Electron capture from He⁺ (n = 2) into Al¹²⁺ (n = 9)

An electron in ℝ³ has H = −½Δ − 13/r_A − 2/r_B in atomic units, with A and B fixed R apart. In ξ = (r_A+r_B)/R and η = (r_B−r_A)/R, the level 9kσ of AlHe¹⁴⁺ has axial angular momentum m = 0, one node in ξ and 7 nodes in η, and 10lσ has one more in η (the names are those of the united atom). How close do their energies E come for 13 ≤ R ≤ 20?

Bounds are rounded outwards (lower ones down, upper ones up). Percentages and the tables' bounds on the gap come from the printed numbers.

A's n = 9 parabolic state with n₁ = 1, n₂ = 7 has E ≈ −169/162 − 2/R − 162/(13R²) − 65.18/R³, and B's n = 2 state with n₂ = 0 has E ≈ −1/2 − 13/R + 39/(2R²) − 39/(2R³). To order 1/R these uncertified curves meet at 11/(44/81) = 20.3, and with all their terms at 16.3. Their combinations have 7 + 0 = 7 or 8 nodes in η.

With E = −2p²/R², 2r_Ar_B(H−E) is the sum of X = −∂(ξ²−1)∂ + p²(ξ²−1) − 15Rξ on ξ > 1 and Y = −∂(1−η²)∂ + p²(1−η²) − 11Rη on |η| < 1. Both levels use X's second eigenvalue α, with Y's eighth or ninth β. Those never coincide, so 9kσ and 10lσ can't cross. As α + β grows with p and vanishes at a level, the level is above a trial energy exactly when α + β > 0 there. On Laguerre and Legendre series, X and Y are diagonal plus a sum of squares. Dropping the squares beyond a cut gives exact floors under α and β, and zeroing the coefficients beyond it gives ceilings.
At R = 16.4 and p = 12.88, 9kσ has α ≤ −195.9 and β ≤ 195.7, so α + β ≤ −0.2, and 10lσ has α ≥ −196.0 and β ≥ 196.2, so α + β ≥ 0.2. In Y, 165.9(1−η²) − 180.4η crests at η = −0.54 with the value 214.9, 19.3 above 9kσ's β ≈ 195.6, so the electron has to tunnel from B to A.

At 16.4, cuts at N Laguerre and L Legendre terms give:
N | L | 9kσ | 10lσ | apart by at least | time
3 | 14 | [−3.39, −1.20] | [−2.28, −1.05] | overlap | 9 ms
3 | 16 | [−2.18, −1.22] | [−1.86, −1.11] | overlap | 10 ms
3 | 18 | [−1.56, −1.22] | [−1.35, −1.18] | overlap | 10 ms
4 | 20 | [−1.270, −1.233] | [−1.237, −1.220] | overlap | 20 ms
4 | 23 | [−1.2396, −1.2358] | [−1.2338, −1.2297] | 0.002 | 20 ms
5 | 26 | [−1.23629, −1.23624] | [−1.23017, −1.23010] | 0.00607 | 20 ms

From 13 to 20 the two trade places. The last column has each one's probability (uncertified) of being on B's side of the crest in Y's potential.
R | 9kσ | 10lσ | gap ≤ | on B
13 | [−1.414, −1.413] | [−1.317, −1.316] | 0.098 | 0.92, 0.11
16 | [−1.252, −1.251] | [−1.240, −1.239] | 0.013 | 0.86, 0.14
16.25 | [−1.2414, −1.2413] | [−1.2342, −1.2341] | 0.0073 | 0.67, 0.33
16.4 | [−1.236249, −1.236248] | [−1.230114, −1.230113] | 0.00614 | 0.41, 0.59
16.55 | [−1.2323, −1.2322] | [−1.2252, −1.2251] | 0.0072 | 0.18, 0.82
16.9 | [−1.226, −1.225] | [−1.212, −1.211] | 0.015 | 0.03, 0.97
20 | [−1.186, −1.185] | [−1.108, −1.107] | 0.079 | <0.01, >0.99

A table says nothing between its rows, but the product RE falls as R grows, by the virial theorem. So on a stretch [x, y] the gap is at least (y × 10lσ's floor at y − x × 9kσ's ceiling at x)/y. For instance,
on [18.9, 20], (18.9×1.197 − 20×1.108)/20 ≥ 0.0231;
on [18.09, 18.9], (18.09×1.207 − 18.9×1.141)/18.9 ≥ 0.0142;
on [17.56, 18.09], (17.56×1.214 − 18.09×1.168)/18.09 ≥ 0.0104;
on [16.43, 16.469], (16.43×1.2353 − 16.469×1.228)/16.469 ≥ 0.00437;
on [16.393, 16.43], (16.393×1.2364 − 16.43×1.2292)/16.43 ≥ 0.00441;
on [16.355, 16.393], (16.355×1.2376 − 16.393×1.2304)/16.393 ≥ 0.00433;
on [13.77, 14.67], (13.77×1.365 − 14.67×1.27)/14.67 ≥ 0.0112;
on [13, 13.77], (13×1.413 − 13.77×1.294)/13.77 ≥ 0.0399.
25 stretches prove a gap of at least 0.00400, 45 stretches (0.7 s) prove 0.00560, and 100 stretches (1.6 s) prove 0.00605. So the least gap is in [0.00605, 0.00614], which fixes it to 1.5%; its top end is 1.2% of He⁺'s n = 2 binding energy.

The slopes of the two series differ by 11/R² − 63.9/R³ − 137/R⁴ = 0.0245 at R = 16.4. With that, Landau–Zener theory (no bound) gives even odds of capture in one passage at the radial speed π(0.00614)²/(2 ln 2 × 0.0245) = 0.0035.